A ground-state bootstrap for the XY Kondo necklace

Each cell n ∈ ℤ has two spins ½, with Pauli matrices (Xₙ, Yₙ, Zₙ) and (X′ₙ, Y′ₙ, Z′ₙ), and

H = Σₙ [XₙXₙ₊₁ + YₙYₙ₊₁ + 0.5 (XₙX′ₙ + YₙY′ₙ + ZₙZ′ₙ)].

Without a trial state, bound ⟨XₙX′ₙ⟩ and the energy per cell, e, in every translation-invariant ground state.

Bounds are rounded outwards (lower ones down, upper ones up). Widths and percentages come from the printed bounds.

A ground state is stationary and no local operator A can lower its energy, so ⟨[H, A]⟩ = 0 and ⟨A†[H, A]⟩ ≥ 0. For example,

[H, Xₙ] = 2i(0.5YₙZ′ₙ − 0.5ZₙY′ₙ − Yₙ₋₁Zₙ − ZₙYₙ₊₁),
[H, Zₙ] = 2i(0.5XₙY′ₙ − 0.5YₙX′ₙ − Xₙ₋₁Yₙ + Yₙ₋₁Xₙ + XₙYₙ₊₁ − YₙXₙ₊₁),
[H, X′ₙ] = 2i(−0.5YₙZ′ₙ + 0.5ZₙY′ₙ),
[H, Z′ₙ] = 2i(−0.5XₙY′ₙ + 0.5YₙX′ₙ).

A semidefinite program over locally translation-invariant density matrices on five spins (ordered 1, 1′, 2, …) gives only ⟨XₙX′ₙ⟩ ≥ −1. Each line adds one equation, or the real part of one inequality, rescaled and with its strings translated to the origin. It was picked for its gain and brevity, from up to 12 violated ones tried at that step. Its value at the previous optimum and the program's new bound follow. Any last steps that gained almost nothing are left out.
- A = Z₁X′₁Y₂: ⟨2X₁X′₁ + Y′₁Y₂ − Y₁Y₂ − Z₁X′₁X₂Z′₂ + Z₁X′₁Z₂X′₂ + 2Z₁X′₁Z₂X₃ − 2X₁Y₂X′₂Y₃ + 2Y₁X₂X′₂Y₃⟩ = 0 (was −2.00), and now ⟨XₙX′ₙ⟩ ≥ −0.950.
- A = X′₁Y₂Z′₂: ⟨X′₁X₂ − X′₁X′₂ − 2X₁X′₁Z₂Z′₂ + Y₁Z′₁Y₂Z′₂ − Z₁Y′₁Y₂Z′₂ − 2X′₁Z₂Z′₂X₃⟩ = 0 (was 0.99), and still ⟨XₙX′ₙ⟩ ≥ −0.950.
- A = Y₁Z′₁X₂: ⟨2Z₁Z′₁ + X′₁X₂ − 2Z′₁Z₂ − X₁X₂ + Y₁Z′₁Y₂Z′₂ − Y₁Z′₁Z₂Y′₂ − 2Y₁Z′₁Z₂Y₃ + 2X₁Z₂Z′₂X₃⟩ = 0 (was −0.22), and now ⟨XₙX′ₙ⟩ ≥ −0.947.

Starting afresh from ⟨XₙX′ₙ⟩ ≤ 1:
- A = Z₁X′₁Y₂: ⟨2X₁X′₁ + Y′₁Y₂ − Y₁Y₂ − Z₁X′₁X₂Z′₂ + Z₁X′₁Z₂X′₂ + 2Z₁X′₁Z₂X₃ − 2X₁Y₂X′₂Y₃ + 2Y₁X₂X′₂Y₃⟩ = 0 (was 2.00), and now ⟨XₙX′ₙ⟩ ≤ 0.950.
- A = Y₁ − Y′₁ − iZ₁X′₁: ⟨5X₁X′₁ − 4Y₁Y′₁ + 5Z₁Z′₁ + 4X′₁X₂ + 8X₁X₂ + 4Y₁Y₂ + 4X₁X′₂⟩ ≤ −4 (was 22.22), and now ⟨XₙX′ₙ⟩ ≤ 0.911.
- A = 3Z′₁ + iX₁Y′₁: ⟨5X₁X′₁ + 5Y₁Y′₁ − 3Z₁Z′₁ + 2Y₁Y₂⟩ ≤ −3 (was 6.22), and now ⟨XₙX′ₙ⟩ ≤ 0.430.
- A = 3Y′₁ − iX₁Z′₁: ⟨5X₁X′₁ − 3Y₁Y′₁ + 5Z₁Z′₁ + 2Y₁Y₂⟩ ≤ −3 (was 4.13), and now ⟨XₙX′ₙ⟩ ≤ −0.088.

Starting afresh from e ≤ 1.803:
- A = 2Z₁ − Z′₁ − iX₁Y′₁: ⟨5X₁X′₁ + 5Y₁Y′₁ − 3Z₁Z′₁ + 4Y′₁Y₂ + 8X₁X₂ + 10Y₁Y₂ + 4Y₁Y′₂⟩ ≤ −3 (was 21.57), and now e ≤ 0.781.
- A = Y′₁ − iX₁Z′₁ + iZ₁X′₁: ⟨5X₁X′₁ − 4Y₁Y′₁ + 5Z₁Z′₁ − 4Y′₁Y₂ + 4X₁X₂ + 8Y₁Y₂ − 4Y₁Y′₂⟩ ≤ −4 (was 16.85), and now e ≤ 0.501.
- A = 3X′₁ + iY₁Z′₁: ⟨3X₁X′₁ − 5Y₁Y′₁ − 5Z₁Z′₁ − 2X₁X₂⟩ ≥ 3 (was −13.00), and now e ≤ −0.527.

The state may be averaged over complex conjugation and over the Pauli strings that commute with H, which settles many equations. With the remaining ones that fit the window (for single strings A within it), and the inequalities of all A on k adjacent spins, the bounds are as follows. Widths are those of e, relative to the estimate |e| ≈ 1.97774 from the trial state below.

spins | k | equations | ⟨XₙX′ₙ⟩ | e | width / |e| | time
3 | 1 | 0 | −1 to 0.334 | −2.404 to 0.001 | 122% | 0.06 s
4 | 1 | 0 | −1 to 0.334 | −2.404 to 0.001 | 122% | 0.08 s
5 | 3 | 12 | −0.938 to −0.463 | −2.087 to −1.633 | 23% | 0.5 s
6 | 3 | 36 | −0.929 to −0.480 | −2.087 to −1.650 | 22% | 3 s

A matrix-product state of bond dimension 32 has ⟨XₙX′ₙ⟩ = −0.7822 and proves e ≤ −1.97774. On six spins:

conditions | ⟨XₙX′ₙ⟩
equations only | −0.934 to 0.940
equations, k = 1 | −0.934 to 0.334
equations, k = 2 | −0.932 to −0.393
equations, k = 3 | −0.929 to −0.480
e ≤ −1.97774 only | −0.970 to −0.367
equations, k = 3, e ≤ −1.97774 | −0.903 to −0.535

The interval from commutators, of width 0.449, is 1.3 times narrower than the one from the trial energy, of width 0.603. On six spins positivity alone gives e ≥ −2.087, and commutators add nothing to these digits. Without a trial state, the best bounds are −0.929 ≤ ⟨XₙX′ₙ⟩ ≤ −0.480 and −2.087 ≤ e ≤ −1.650. They come from the first table's row for six spins. The programs' certificates are not printed.